Choosing moments to bound the energy of a seven-site cluster with 11 bonds in the Hubbard model

The seven sites have one orbital each, and the 11 bonds are 1–2–3–4–5–6, 1–4, 1–6, 2–4, 2–5, 2–6 and 2–7. The Hamiltonian is H = −t Σ hᵢⱼ + U Σ nᵢ↑nᵢ↓, where hᵢⱼ = Σσ (c†ᵢσ cⱼσ + h.c.) hops along a bond. Here t = 1 and U = 2, so energies are in units of t.

E₀ is the lowest energy of this finite lattice model with eight electrons. Which of 10 families of constraints raise a lower bound on it most cheaply?

Bounds are rounded outwards (lower ones down, upper ones up), and in the table of candidates, shares between 1.5% and 2% are rounded down. Unless stated otherwise, gaps and percentages come from the printed numbers.

The one-electron levels are −3.596, −0.674, −0.344, 0, 0.602, 1.804 and 2.208, so eight free electrons close a shell below a gap of 0.602, at a total of −9.23. With the interaction, the best determinant found, which breaks spin symmetry with |n↑ − n↓| up to 0.27, gives E₀ ≤ −4.441690, and a Lanczos vector of spin 0 over 1225 determinants gives E₀ ≤ −4.902153. Their difference, 0.460463, serves as the correlation energy.

A ground state makes the matrix ⟨A†B⟩ positive semidefinite for A, B in any list of operators, and has ⟨A†(Σnᵢ − 8)⟩ = 0, so the least ⟨H⟩ under these conditions is a lower bound. The first list has 1, cᵢσ, nᵢ, nᵢ↑nᵢ↓, cᵢ↑cᵢ↓, the spins Sᵢ and their adjoints. Averaging over spin rotations and the symmetry (1↔5) leaves 123 unknown moments, and the bound is −7.074496. No state has the optimal moments found. They make site 2 empty, single and double with probabilities p₀ = 0.000, p₁ = 1.000 and p₂ = 0.000, for which Cauchy–Schwarz limits √(⟨h₁₂⟩² + ⟨h₂₃⟩² + ⟨h₂₄⟩² + ⟨h₂₅⟩² + ⟨h₂₆⟩² + ⟨h₂₇⟩²) to √(8p₁)(√p₀ + √p₂) = 0.00, yet they have √(0.477² + 0.711² + 0.383² + 0.477² + 0.682² + 1.558²) = 2.00.

At site 1 the equations of motion are
  [c₁↑, H] = −c₂↑ − c₄↑ − c₆↑ + 2n₁↓c₁↑,
  [n₁↓c₁↑, H] = 2n₁↓c₁↑ − (n₁↓c₂↑ − S⁻₁c₂↓ + c†₂↓c₁↑c₁↓) − (n₁↓c₄↑ − S⁻₁c₄↓ + c†₄↓c₁↑c₁↓) − (n₁↓c₆↑ − S⁻₁c₆↓ + c†₆↓c₁↑c₁↓).
They suggest some of these 10 candidates, each taken together with adjoints, spin-rotated images and i ↔ j:
- Hubbard operators: nᵢ↓cᵢ↑ on the 7 sites
- bond hops: c†ᵢσ cⱼσ′ on the 11 bonds
- spin-dressed electrons: Sᶻᵢcⱼ↑ + S⁻ᵢcⱼ↓ on the 11 bonds
- pair-dressed holes: c†ⱼ↓cᵢ↑cᵢ↓ on the 11 bonds
- exchange operators: Sᵢ·Sⱼ on the 11 bonds
- spin-dressed Hubbard operators: Sᶻᵢ(nⱼ↓ − ½)cⱼ↑ + S⁻ᵢ(nⱼ↑ − ½)cⱼ↓ on the 11 bonds
- distant spin dressings: Sᶻᵢcₖ↑ + S⁻ᵢcₖ↓ on the 10 pairs i, k two bonds apart
- distant pair dressings: c†ₖ↓cᵢ↑cᵢ↓ on the 10 pairs i, k two bonds apart
- two-site density matrices: ρ ⪰ 0 on the 11 bonds
- three-site density matrices: ρ ⪰ 0 on the 21 connected triples

Each round tries every candidate left. The table gives the share of the remaining gap that it closes, and in brackets the moments that it adds. Of those that close at least 2% and a third of the round's largest share, the best per added moment is kept. A row ends when its family is kept. We stop after six rounds. Figures for sets whose bounds aren't printed use unrounded values.

candidate | round 1 | round 2 | round 3 | round 4 | round 5 | round 6
Hubbard operators | 78% (47)
bond hops | 61% (211) | 1% (195) | 14% (164) | 3% (113) | 8% (113) | 5% (113)
spin-dressed electrons | 0% (209) | 56% (237) | 78% (383)
pair-dressed holes | 37% (183) | 8% (237) | 14% (389) | 21% (421) | 17% (555) | 23% (555)
exchange operators | 0% (95) | 0% (95) | 1% (90) | 0.3% (60) | 1% (18) | 0.4% (18)
spin-dressed Hubbard operators | 0% (251) | 9% (237) | 22% (462) | 40% (502)
distant spin dressings | 0% (184) | 52% (202)
distant pair dressings | 15% (160) | 13% (210) | 21% (271) | 14% (389) | 12% (561) | 17% (561)
two-site density matrices | 31% (24) | 2% (0) | 8% (0) | 1.5% (0) | 10% (0)
three-site density matrices | 60% (989) | 41% (942) | 30% (900) | 10% (735) | 26% (570) | 18% (570)

round | added | moments | largest block | seconds for the kept set | E₀ ≥ | gap/correlation energy
1 | Hubbard operators | 170 | 12 | 0.05 | −5.380729 | 104%
2 | distant spin dressings | 372 | 27 | 0.1 | −5.130706 | 50%
3 | spin-dressed electrons | 755 | 43 | 0.6 | −4.952030 | 11%
4 | spin-dressed Hubbard operators | 1257 | 59 | 1.5 | −4.932321 | 6.6%
5 | two-site density matrices | 1257 | 59 | 1.5 | −4.929279 | 5.9%
6 | pair-dressed holes | 1812 | 75 | 3.2 | −4.922984 | 4.5%

The spin-dressed electrons work together with the Hubbard operators: they raise the bound by under 0.001 in round 1, but by 0.267 in round 2. Once the Hubbard operators are in, the gain from bond hops falls from 1.318 to 0.004. Leaving one family out of the final set multiplies its gap by 33 (Hubbard operators), 5.7 (distant spin dressings), 7.2 (spin-dressed electrons), 1.67 (spin-dressed Hubbard operators), 1.21 (two-site density matrices) and 1.30 (pair-dressed holes).

Here are some uncertified moments of the optima found, beside the symmetry-averaged trial state's. Spin correlations are left out where the energy needn't fix them yet.

moment | round 1 | round 2 | round 6 | trial state
⟨n₁⟩ | 1.135 | 1.270 | 1.345 | 1.375
⟨n₂⟩ | 0.975 | 0.957 | 0.953 | 0.951
⟨n₃⟩ | 1.135 | 1.089 | 1.010 | 0.987
⟨n₄⟩ | 1.141 | 1.068 | 0.999 | 0.979
⟨n₆⟩ | 1.179 | 1.106 | 1.049 | 1.033
⟨n₁↑n₁↓⟩ | 0.185 | 0.324 | 0.396 | 0.423
⟨n₂↑n₂↓⟩ | 0.176 | 0.162 | 0.179 | 0.179
⟨n₃↑n₃↓⟩ | 0.183 | 0.182 | 0.159 | 0.151
⟨n₄↑n₄↓⟩ | 0.230 | 0.185 | 0.177 | 0.170
⟨n₆↑n₆↓⟩ | 0.259 | 0.224 | 0.205 | 0.201
⟨h₁₂⟩ | 0.479 | 0.500 | 0.490 | 0.494
⟨h₁₄⟩ | 0.692 | 0.610 | 0.618 | 0.594
⟨h₁₆⟩ | 0.930 | 0.960 | 0.974 | 0.997
⟨h₂₃⟩ | 0.750 | 0.700 | 0.673 | 0.652
⟨h₂₄⟩ | 0.443 | 0.441 | 0.435 | 0.439
⟨S₁·S₂⟩ | – | – | −0.022 | −0.023
⟨S₁·S₄⟩ | – | – | −0.054 | −0.042
⟨S₁·S₆⟩ | – | – | −0.129 | −0.126
⟨S₂·S₃⟩ | – | – | −0.065 | −0.059

The mean occupations per one-electron orbital, each rounded on its own, are:

level | round 1 | round 2 | round 6 | trial state
−3.596 | 1.997 | 1.996 | 1.984 | 1.982
−0.674 | 1.948 | 1.933 | 1.892 | 1.897
−0.344 | 1.850 | 1.792 | 1.882 | 1.887
0.000 | 1.384 | 1.675 | 1.873 | 1.952
0.602 | 0.707 | 0.435 | 0.229 | 0.143
1.804 | 0.080 | 0.096 | 0.082 | 0.081
2.208 | 0.034 | 0.072 | 0.058 | 0.058

With the multipliers checked in interval arithmetic, the families kept give −4.922984 ≤ E₀ ≤ −4.902153. For other values of U, here is the bracket with the first list and Hubbard operators, and the share of it that one more family closes.

U | −8 | −2 | 1 | 4 | 8 | 16
E₀ ≤ | −35.053 | −14.634 | −6.929 | −1.557 | 3.568 | 12.142
E₀ ≥ | −35.934 | −14.933 | −7.073 | −2.565 | 2.165 | 10.659
bond hops | 6% | 1% | 4% | 3% | 4% | 5%
spin-dressed electrons | 17% | 28% | 66% | 50% | 56% | 64%
pair-dressed holes | 31% | 23% | 15% | 8% | 6% | 3%
exchange operators | 0% | 0% | 0% | 0% | 0% | 0%
spin-dressed Hubbard operators | 16% | 13% | 13% | 12% | 21% | 37%
distant spin dressings | 8% | 35% | 63% | 39% | 27% | 20%
distant pair dressings | 8% | 20% | 17% | 8% | 4% | 2%
two-site density matrices | 7% | 0.2% | 2% | 6% | 18% | 39%
three-site density matrices | 58% | 41% | 36% | 39% | 44% | 57%